Gap of a frustration-free condensate with 4 modes

N bosons with annihilators a, b, c, d have the Hamiltonian H/N, where H = B₁†B₁ + 2B₂†B₂ + B₃†B₃ + B₄†B₄ + B₅†B₅ + B₆†B₆ and
B₁ = 2a² − ab
B₂ = 4a² − d²
B₃ = ab − bc
B₄ = ad − bc
B₅ = b² − bd
B₆ = bc − 2c²
Bound the least nonzero level Δ as N → ∞.

All bounds are rounded outwards (lower ones down, upper ones up). The percentage width comes from the printed bounds.

H is a sum of positive terms hᵢⱼ, one for each pair of particles. On monomials in the creation operators it acts by differentiation, and is an integer matrix. Two particles: H = [[72,−2,0,0,0,−16], [−4,2,0,−1,0,0], [0,0,1,−1,0,0], [0,−1,−1,3,−4,0], [0,0,0,−2,8,0], [−16,0,0,0,0,4]] on a²,ab,ad,bc,c²,d²; H = [[2,−1], [−2,1]] on b²,bd; and H = 0 on any other pair. So a pair term has norm at most 75.681.

Upper bounds. A condensate φ on which every B vanishes has zero energy. Move one boson to an eigenvector of the weighted sum of ∇B∇Bᵀ/|φ|². That state is an eigenstate of H/N up to an error of order 1/√N, so each nonzero eigenvalue x is at least Δ. For example, by amplitudes a:b:c:d,
1:2:1:2 has [[140,−4,−8,−62], [−4,7,0,−5], [−8,0,12,−2], [−62,−5,−2,37]]/10, x(50x³ − 980x² + 2337x − 1390) = 0, so Δ ≤ 0.9693.

Lower bounds. H² sums products of pair terms that coincide (≥ 0), share one particle (T) or are disjoint (R ≥ 0). If T + tR ≥ κH for n particles and some fixed t, averaging over the n-subsets of N particles gives T + tR(n − 3)/(N − 3) ≥ κH(N − 2)/(n − 2). For large N the left side is at most H², so Δ ≥ κ/(n − 2).

Lower bounds on Δ as n grows. Knabe's version uses only the n-particle gap ε and the pair term's norm, and the other columns are κ/(n − 2):
n | largest matrix | gap ε of H ≥ | Knabe (ε − 75.681)/(n − 2) | t = 0 | t = 1 | t = 100 | seconds
3 | 20 | 0.2987 | none | fails (≈ −11) | fails (≈ −11) | fails (≈ −11) | 0.02
4 | 35 | 0.9038 | none | fails (≈ −6.2) | fails (≈ −5.8) | fails (≈ −2.6) | 0.02
5 | 56 | 1.67 | none | fails (≈ −4.6) | fails (≈ −4.0) | 0.601 | 0.03
7 | 120 | 3.56 | none | fails (≈ −3.1) | fails (≈ −2.3) | 0.888 | 0.06
10 | 286 | 6.688 | none | fails (≈ −2.1) | fails (≈ −0.97) | 0.935 | 0.3

So 0.935 ≤ Δ ≤ 0.9693, a width of 3.5% of the upper bound. A worst state (uncertified) at n = 10, t = 100 has mean composition 9:40:14:37%, against 10:40:10:40% for the best condensate above.